Casimir bounds for Mn₁₄ as a hexacapped hexagonal bipyramid

All 14 sites are Mn³⁺ (s = 2). H = Σ J Sᵢ·Sⱼ over 36 bonds (model values, cm⁻¹):
J = 20 on 1–2, 1–6, 2–3, 3–4, 4–5, 5–6
J = 6 on 1–7, 1–12, 2–7, 2–8, 3–8, 3–9, 4–9, 4–10, 5–10, 5–11, 6–11, 6–12, 7–13, 8–14, 9–13, 10–14, 11–13, 12–14
J = −4 on 1–13, 1–14, 2–13, 2–14, 3–13, 3–14, 4–13, 4–14, 5–13, 5–14, 6–13, 6–14
Bound E₀, the lowest of its 6.1×10⁹ energies, by splitting H into solvable pieces.

Bounds are rounded outwards (lower ones down, upper ones up). Gaps, the slack and its shares come from the printed numbers.

If H is a sum of pieces, E₀ is at least the sum of their lowest eigenvalues. S(A) sums the spins on the sites A, so S(A)² = Σ s(s+1) + 2Σ Sᵢ·Sⱼ. Two such spins of sizes a and b, coupled to c (written a ⊗ b → c), have S(A)·S(B) = [c(c+1) − a(a+1) − b(b+1)]/2. Images are under the 12 symmetries generated by (2 6)(3 5)(7 12)(8 11)(9 10)(13 14) and (1 2)(3 6)(4 5)(8 12)(9 11).

Minimizing each bond, E₀ ≥ −6×20×2×(2 + 1) − 18×6×2×(2 + 1) − 12×4×2×2 = −1560. That would need S₁·S(2,6,7,12) = −4×6 = −24, below its minimum −18.

A star is a site with some of its neighbours. A linear program shares the couplings among stars:
  6 S₁·S(2,6,7,12) ≥ −6×2×(8 + 1) = −108 [6 images]
  6 S₁₃·S(7,9,11) ≥ −6×2×(6 + 1) = −84; likewise S₁₄·S(8,10,12)
  4 S₁·S(2,6) ≥ −4×2×(4 + 1) = −40; likewise S₂·S(1,3), S₃·S(2,4), S₄·S(3,5), S₅·S(4,6) and S₆·S(1,5)
  −4 S₁·S₁₃ ≥ −4×2×2 = −16 [12 images]
Pairs in several pieces get their full J: 2×6 + 2×4 = 20 on 1–2 (and pairs equivalent by symmetry). So E₀ ≥ −6×108 − 2×84 − 6×40 − 12×16 = −1248. No weights do better: ⟨Sᵢ·Sⱼ⟩ = −5 on 1–2; −4 on 1–7; 4 on 1–13; −14/3 on 7–13 (and images) obeys all such inequalities at this energy. But it makes S(1,2,7)² = 18 + 2×(−5 − 2×4) = −8, below its minimum 0.

Adding triangles and tetrahedra:
  6 S₁₃·S(7,9,11) ≥ −6×2×(6 + 1) = −84; likewise S₁₄·S(8,10,12)
  7 S₁·S(2,6) ≥ −7×2×(4 + 1) = −70; likewise S₂·S(1,3), S₃·S(2,4), S₄·S(3,5), S₅·S(4,6) and S₆·S(1,5)
  3 S(1,2,7)² ≥ 0; likewise S(1,6,12)², S(2,3,8)², S(3,4,9)², S(4,5,10)² and S(5,6,11)²
  −4 S₁·S₁₃ ≥ −4×2×2 = −16 [12 images]
Pairs in several pieces get their full J: 2×7 + 6 = 20 on 1–2 (and pairs equivalent by symmetry). Subtract the squares' s(s+1) terms, 54×6 = 324. So E₀ ≥ −2×84 − 6×70 − 12×16 − 324 = −1104. Bicliques such as S(13,14)·S(1…6) gain nothing.

S(A)², S(B)² and S(A)·S(B) commute, so mixed pieces are solvable too, bonded or not:
  −2.95 S(13,14)·S(1…6) + 1.8 S(1…6)² is least at 4 ⊗ 3 → 7: −2.95×12 + 1.8×12 = −13.8
  −0.1 S₁·S(3,4,5,9,13) + 0.025 S(3,4,5,9,13)² is least at 2 ⊗ 4 → 6: −0.1×8 + 0.025×20 = −0.3 [12 images]
  −0.5 S(1,2)·S(4,5,10,14) + 0.2 S(1,2)² + 0.2 S(4,5,10,14)² is least at 4 ⊗ 5 → 9: −0.5×20 + 0.2×20 + 0.2×30 = 0 [6 images]
  −1.45 S₁·S(3,5,8,14) + 0.3 S(3,5,8,14)² is least at 2 ⊗ 4 → 6: −1.45×8 + 0.3×20 = −5.6 [12 images]
  −0.3 S(1,13)·S(3,4,5) + 0.075 S(1,13)² + 0.175 S(3,4,5)² is least at 4 ⊗ 3 → 7: −0.3×12 + 0.075×20 + 0.175×12 = 0 [12 images]
  3.5 S₁·S(2,6,7) + 0.7 S(2,6,7)² is least at 2 ⊗ 5 → 3: 3.5×(−12) + 0.7×30 = −21 [12 images]
  4.3 S₁₃·S(7,9,11) ≥ −4.3×2×(6 + 1) = −60.2; likewise S₁₄·S(8,10,12)
Pairs in several pieces get their full J: 3.6 + 4×3.5 + 2×0.4 + 4×0.35 + 4×0.05 = 20 on 1–2; 3.6 + 2×1.4 + 2×0.6 + 2×0.35 + 2×0.05 − 4×0.1 − 4×0.3 − 2×0.5 − 4×1.45 = 0 on 1–3; 3.6 − 4×0.1 − 4×0.3 − 4×0.5 = 0 on 1–4; 3.5 + 1.4 + 0.6 + 0.4 + 2×0.05 = 6 on 1–7; 1.4 + 0.05 − 1.45 = 0 on 1–8; 0.6 − 0.1 − 0.5 = 0 on 1–9; 2×0.6 + 0.4 + 0.15 + 3×0.05 − 0.1 − 3×0.3 − 0.5 − 1.45 − 2.95 = −4 on 1–13; 4.3 + 2×0.6 + 0.4 + 2×0.05 = 6 on 7–13 (and pairs equivalent by symmetry). Subtract the squares' s(s+1) terms, 67.2×6 = 403.2. So E₀ ≥ −13.8 − 12×0.3 − 12×5.6 − 12×21 − 2×60.2 − 403.2 = −860.2.

Any state's mean energy bounds E₀ from above. A collinear state with 2, 4, 6…12 down frustrates 2–7, 2–8, 2–13, 2–14, 4–9, 4–10, 4–13, 4–14, 6–11, 6–12, 6–13, 6–14 and gives −6×80 − 12×24 − 6×16 + 6×16 + 6×24 = −624. In a coupled state Sᵢ acts as gᵢS(A) (projection theorem), with g = 1 at first. Joining A to B adds the energy K times the product S(A)·S(B), where K = Σ J gᵢgⱼ over the bonds between them:
  Align S(1,3,5) to 6: g = 1/3.
  Align S(2,4,6) to 6: g = 1/3.
  Align S(7,9,11) to 6: g = 1/3.
  Align S(8,10,12) to 6: g = 1/3.
  S(8,10,12) with S₁₄, 6 ⊗ 2 → 4: product (20 − 42 − 6)/2 = −14, K = 3×6×(1/3) = 6, energy −84; g scales by (42 − 14)/20 = 7/5 and −2/5.
  S(7,9,11) with S₁₃, 6 ⊗ 2 → 4: product (20 − 42 − 6)/2 = −14, K = 3×6×(1/3) = 6, energy −84; g scales by (42 − 14)/20 = 7/5 and −2/5.
  S(7,9,11,13) with S(8,10,12,14), 4 ⊗ 4 → 8: product (72 − 20 − 20)/2 = 16, K = 0, energy 0; g scales by 1/2 and 1/2.
  S(1,3,5) with S(2,4,6), 6 ⊗ 6 → 2: product (6 − 42 − 42)/2 = −39, K = 6×20×(1/3)×(1/3) = 40/3, energy −520; g scales by 1/2 and 1/2.
  S(1…6) with S(7…14), 2 ⊗ 8 → 6: product (42 − 6 − 72)/2 = −18, K = 12×6×(1/6)×(7/30) − 12×4×(−1/5)×(1/6) = 4.4, energy −79.2.
So E₀ ≤ −2×84 − 520 − 79.2 = −767.2, with S = 6.

method | certified E₀ | relative gap to −792.15
36 bonds | ≥ −1560.00 | 96.9%
+ 1370 stars | ≥ −1248.00 | 58%
+ 36 triangles and tetrahedra | ≥ −1104.00 | 39%
+ 129 bicliques | ≥ −1104.00 | 39%
57 pieces as above | ≥ −860.20 | 8.6%
best mixed pieces found on pairs, ≤ 6 connected sites, stars or bicliques (0.2 s) | ≥ −859.56 | 8.5%
SDP, ⟨O†O⟩ ≥ 0 for O linear in the spins (13 moments, <0.1 s) | ≥ −1026.01 | 30%
SDP, O quadratic (412 moments, 0.4 s) | ≥ −803.53 | 1.4%
collinear | ≤ −624.00 | 21%
coupled | ≤ −767.20 | 3.1%
matrix-product state (80 multiplets kept, S = 5, 8 s) | ≤ −792.15 | 0

Uncertified ⟨Sᵢ·Sⱼ⟩, averaged over images, in the matrix-product state (coupled state in brackets): −4.14 (−4.33) on 1–2, −1.18 (−0.70) on 1–7, 0.95 (0.60) on 1–13, −4.57 (−4.67) on 7–13. The last split's slack, −792.15 + 860.2 = 68.05, divides among its pieces by how far their means in that state (from unrounded correlations) exceed their minima:
piece | mean | minimum | share with images
3.5 S₁·S(2,6,7) + 0.7 S(2,6,7)² | −18.34 | −21 | 47%
−1.45 S₁·S(3,5,8,14) + 0.3 S(3,5,8,14)² | −4.2 | −5.6 | 25%
−0.5 S(1,2)·S(4,5,10,14) + 0.2 S(1,2)² + 0.2 S(4,5,10,14)² | 1.4 | 0 | 12%
−0.3 S(1,13)·S(3,4,5) + 0.075 S(1,13)² + 0.175 S(3,4,5)² | 0.45 | 0 | 8%
4.3 S₁₃·S(7,9,11) | −58.9 | −60.2 | 4%
−0.1 S₁·S(3,4,5,9,13) + 0.025 S(3,4,5,9,13)² | −0.15 | −0.3 | 3%
−2.95 S(13,14)·S(1…6) + 1.8 S(1…6)² | −12.6 | −13.8 | 2%
Rounding makes the shares total 101%.